Counting the bound states of the Hulthén potential

In the continuum in three dimensions, H = −∇² + V(r) (ħ = 1, mass ½), with V(r) = −60/(e^r − 1). For E = 0, −10 and −60, limit the number N(ℓ) of levels below E with angular momentum ℓ, and the total Σ(2ℓ + 1)N(ℓ).

Limits and their constants are rounded outwards to the digits shown (lower ones down, upper ones up), before being turned into whole counts. The tables' limits and the percentages come from the printed numbers.

In t = ln r, N(ℓ) counts the levels of −d²/dt² − q below −λ², where λ = ℓ + ½ and q = r²(E − V). At E = 0, q = 60r²/(e^r − 1), which peaks at r ≈ 1.6. As q ≤ 38.86 ≤ 6.5², only ℓ ≤ 5 can count (Hardy). Each nodal interval needs its own share of ∫q₊^p dt, where q₊ = max(q, 0) (Bargmann for p = 1, otherwise Glaser–Martin–Grosse–Thirring):
∫q₊ dt = 10π² ≈ 98.696, times 1/2, gives N ≤ 49.35/λ
∫q₊² dt ≈ 2586.2, times 3/16, gives N ≤ 485.0/λ³
∫q₊⁴ dt ≈ 2692200, times 945/8192, gives N ≤ 310600/λ⁷
∫√q₊ dt ≈ 24.335, times 2/π, gives N ≤ 15.50, as V is monotonic (Calogero–Cohn)
Solvable wells in t, with y ∝ r^b, give both limits. Morse's c + A(2y − y²) has ⌈(√A − √(λ² − c))/|b| − ½⌉ levels. Pöschl and Teller's c + Ay/(1 + y)² has ⌈(√(A + b²/4) − 2√(λ² − c))/b − ½⌉ levels. A negative count means none. Interval arithmetic proves:
(a) Aimed at ℓ = 4, y = √(r/1.6) allows q ≥ −40.95 + 79(2y − y²), so N ≥ ⌈17.276 − 2√(λ² + 40.95)⌉.
(b) Aimed at ℓ = 0, y = (r/1.9)^(3/4) allows q ≥ −1.78 + 36(2y − y²), so N ≥ ⌈7.500 − 4√(λ² + 1.78)/3⌉.
(c) Aimed at ℓ = 4, y = (r/1.4)² allows q ≤ 11.01 + 124y/(1 + y)², so N ≤ ⌈5.091 − √(λ² − 11.01)⌉ for λ² > 11.01.
(d) Aimed at ℓ = 0, y = (r/1.1)^(5/4) allows q ≤ 0.11 + 176y/(1 + y)², so N ≤ ⌈10.125 − 8√(λ² − 0.11)/5⌉.
The table has the three integral limits that depend on λ, which are to be rounded down, and the lettered ones, which are to be rounded up. Then come the range that all the limits prove, Calogero and Cohn's included, and the true N from a validated node count.
ℓ | p=1 | p=2 | p=4 | (a) | (b) | (c) | (d) | proved | N
0 | 98.7 | 3880 | 39800000 | 4.43 | 5.60 | none | 9.53 | 6–10 | 7
1 | 32.9 | 144 | 18200 | 4.13 | 4.82 | none | 7.79 | 5–8 | 6
2 | 19.8 | 31.1 | 509 | 3.53 | 3.72 | none | 6.17 | 4–7 | 5
3 | 14.1 | 11.4 | 48.3 | 2.68 | 2.50 | 3.98 | 4.56 | 3–4 | 4
4 | 10.97 | 5.33 | 8.32 | 1.62 | 1.24 | 2.06 | 2.95 | 2–3 | 2
5 | 8.98 | 2.92 | 2.05 | 0.39 | −0.05 | 0.71 | 1.35 | 1 | 1
The total, 107, is bracketed by 6 + 15 + 20 + 21 + 18 + 11 = 91 and 10 + 24 + 35 + 28 + 27 + 11 = 135. For ℓ ≤ 5, Bargmann alone allows 565, and all the integrals 279. Numerically, as λ rises from ½, N drops at λ ≈ 1.1185, 1.9321, 2.7325, 3.5231, 4.3062, 5.0835 and 5.8563. These have Σλ ≈ 24.5522 and Σλ³ ≈ 484.812, which are 50% and 99.96% of their Lieb–Thirring limits, 49.35 and 485.0.

At E = −10, q = 60r²/(e^r − 1) − 10r², which peaks at r ≈ 0.90 and vanishes at 1.95. As q ≤ 25.2 ≤ 5.5², only ℓ ≤ 4 can count. The integrals are about 52.867, 896.38, 392660 and 16.350, so N ≤ 26.44/λ, 168.1/λ³, 45300/λ⁷ and 10.41.
(a) Aimed at ℓ = 0, y = r/0.9 allows q ≥ 25(2y − y²), so N ≥ ⌈4.500 − λ⌉.
(b) Aimed at ℓ = 3, y = (r/0.77)^(5/2) allows q ≤ 8.67 + 76y/(1 + y)², so N ≤ ⌈3.023 − 4√(λ² − 8.67)/5⌉ for λ² > 8.67.
(c) Aimed at ℓ = 0, y = (r/0.83)^(3/4) allows q ≤ 26(2y − y²), so N ≤ ⌈6.299 − 4λ/3⌉.
ℓ | p=1 | p=2 | p=4 | (a) | (b) | (c) | proved | N
0 | 52.9 | 1350 | 5800000 | 4.00 | none | 5.64 | 4–6 | 5
1 | 17.7 | 49.9 | 2660 | 3.00 | none | 4.30 | 3–5 | 4
2 | 10.6 | 10.8 | 74.3 | 2.00 | none | 2.97 | 2–3 | 3
3 | 7.56 | 3.93 | 7.05 | 1.00 | 1.51 | 1.64 | 1–2 | 2
4 | 5.88 | 1.85 | 1.22 | 0.00 | 0.31 | 0.30 | 0–1 | 1
The total, 55, is bracketed by 4 + 9 + 10 + 7 = 30 and 6 + 15 + 15 + 14 + 9 = 59.

At E = −60, q = 60r²/(e^r − 1) − 60r², which peaks at r ≈ 0.34 and vanishes at 0.693. As q ≤ 10.2 ≤ 3.5², only ℓ ≤ 2 can count. The integrals are about 20.521, 139.63, 9956.4 and 10.080, so N ≤ 10.27/λ, 26.19/λ³, 1149/λ⁷ and 6.42.
(a) Aimed at ℓ = 0, y = r/0.34 allows q ≥ 10(2y − y²), so N ≥ ⌈2.662 − λ⌉.
(b) Aimed at ℓ = 2, y = r/0.37 allows q ≤ 2.24 + 8.1(2y − y²), so N ≤ ⌈2.347 − √(λ² − 2.24)⌉ for λ² > 2.24.
(c) Aimed at ℓ = 0, y = r/0.47 allows q ≤ 0.18 + 13(2y − y²), so N ≤ ⌈3.106 − √(λ² − 0.18)⌉.
ℓ | p=1 | p=2 | p=4 | (a) | (b) | (c) | proved | N
0 | 20.6 | 210 | 148000 | 2.16 | none | 2.85 | 3 | 3
1 | 6.85 | 7.76 | 67.3 | 1.16 | 2.25 | 1.67 | 2 | 2
2 | 4.11 | 1.68 | 1.89 | 0.16 | 0.35 | 0.65 | 1 | 1
The total is exactly 3 + 6 + 5 = 14.